Partition function of an Ising spin glass on a small-world ring

Spins σ = ±1 on sites a to o have H = −ΣJσσ′ over 23 bonds.
J = 1: ai, ak, ao, ck, cn, fg, fl, hi, ij, jk
J = −1: cd, de, lm, no
J = 3: ef, gk, kl, mn
J = −3: ab, bc, cg, gh, hl
Bound ln Z at kT = 3.

Bounds are rounded outwards (lower ones down, upper ones up), and the gaps between them come from the printed numbers.

As a trial state, keep only the tree ab, ai, bc, cg, de, ef, fl, gh, hl, ij, kl, lm, mn, no. Correlations multiply along it, with t₁ = tanh(1/3) = 0.3215 and t₃ = tanh(1) = 0.7616, so the other bonds' J⟨σσ⟩ are: ak via bcghl, −t₃⁶; ao via bcghlmn, −t₁²t₃⁶; cd via ghlfe, −t₁²t₃⁴; ck via ghl, −t₃⁴; cn via ghlm, t₁t₃⁴; fg via lh, t₁t₃²; gk via hl, 3t₃³; hi via gcba, t₁t₃⁴; jk via iabcghl, −t₁²t₃⁶. Gibbs–Bogoliubov adds (t₁t₃² + 3t₃³ − t₃⁴ + 2t₁t₃⁴ − t₁²t₃⁴ − t₃⁶ − 2t₁²t₃⁶)/T to 15 ln 2 + 8 ln cosh(1) + 6 ln cosh(1/3), so ln Z ≥ 14.568. Retuning the tree's correlations gives 14.765, with fl moving most, to 0.54.

If a random tree contains each bond with probability ρ, then H is the mean of tree models with couplings J/ρ, and convexity bounds ln Z from above. With the two trees
ab, ai, ao, bc, cd, cg, cn, ef, fl, gk, hl, ij, kl, mn
ab, ak, cg, ck, de, ef, fg, gh, hi, jk, kl, lm, mn, no
equally likely, ln Z ≤ 15 ln 2 + 5 ln cosh(1) + 7 ln cosh(2/3) + 2 ln cosh(2) ≤ 16.669. Weighting all spanning trees by Π|J| makes ρ = |J| times the effective resistance: it runs from about 0.26 on ck to about 0.89 on ef. The unrounded values give 16.795.

Any n sites can hold Σρ ≤ n − 1, and within that limit the best ρ evens out |J|/ρ. Taking the densest part each time, and then contracting it, gives the bonds among c, g, h, k, l, with Σ|J| = 16 for four tree bonds; then ab, ak, bc, with Σ|J| = 7 for two tree bonds; then ef, with Σ|J| = 3 for one tree bond; then mn, with Σ|J| = 3 for one tree bond; then the rest, with Σ|J| = 12 for six tree bonds. So ln Z ≤ 15 ln 2 + 4 ln cosh(4/3) + 2 ln cosh(7/6) + 2 ln cosh(1) + 6 ln cosh(2/3) ≤ 16.472, whatever the signs.

Splitting Z by the relative signs of some spins merges them into one, which feels the sum of their fields. Each line bounds one branch's ln Z with its own best ρ, after any constant ΣJσσ′/T among the merged spins.
c = k: field a − 3b − d + j + 3l + n; 1/3 + 14 ln 2 + 2 ln cosh(7/6) + 5 ln cosh(1) + 6 ln cosh(2/3) ≤ 14.5834
c = −k: field −a − 3b − d − 6g − j − 3l + n; −1/3 + 14 ln 2 + ln cosh(2) + 2 ln cosh(3/2) + 2 ln cosh(7/6) + 2 ln cosh(1) + 6 ln cosh(2/3) ≤ 15.6513
c = k = a: field −6b − d + i + j + 3l + n + o; 2/3 + 13 ln 2 + ln cosh(2) + 5 ln cosh(1) + 6 ln cosh(2/3) ≤ 14.417
c = k = −a: field −d − i + j + 3l + n − o; 13 ln 2 + 5 ln cosh(1) + 6 ln cosh(2/3) ≤ 12.425
c = −k = a: field −6b − d − 6g + i − j − 3l + n + o; −2/3 + 13 ln 2 + 2 ln cosh(2) + 2 ln cosh(3/2) + 2 ln cosh(1) + 6 ln cosh(2/3) ≤ 14.818
c = −k = −a: field −d − 6g − i − j − 3l + n − o; 13 ln 2 + ln cosh(2) + 2 ln cosh(3/2) + 2 ln cosh(1) + 6 ln cosh(2/3) ≤ 14.160
The table sums Z over these branches and those of further splits, giving each its own retuned tree for the lower bound. The spins are picked greedily for the upper bound, in an untimed search. Gaps are relative to ln Z − 15 ln 2, which by enumeration is 4.665.
spins merged | ln Z ≥ | ln Z ≤ | gap | time
ck | 14.860 | 15.947 | 23% | 0.1 s
cka | 14.914 | 15.642 | 16% | 0.2 s
ckah | 14.944 | 15.455 | 11% | 0.4 s
ckaho | 14.985 | 15.324 | 7.3% | 0.7 s
ckahoi | 15.004 | 15.243 | 5.1% | 1 s
ckahoim | 15.009 | 15.199 | 4.1% | 2 s
ckahoimf | 15.041 | 15.184 | 3.1% | 3 s

Of one ring of 3 bonds, that one is frustrated; of five rings of 4 bonds, none is frustrated. Enumeration gives the levels −31 (×18), −29 (×40), −27 (×54), −25 (×104), … and ln Z = 15.062. Bethe's choice ρ = 1 gives 15.065. At other temperatures, without branching, ln Z is bounded as follows.
T | tree ≥ | exact | reweighted ≤
12 | 10.66 | 10.72 | 10.85
6 | 11.50 | 11.68 | 12.12
3/2 | 23.79 | 24.24 | 28.51
3/4 | 44.12 | 44.38 | 55.39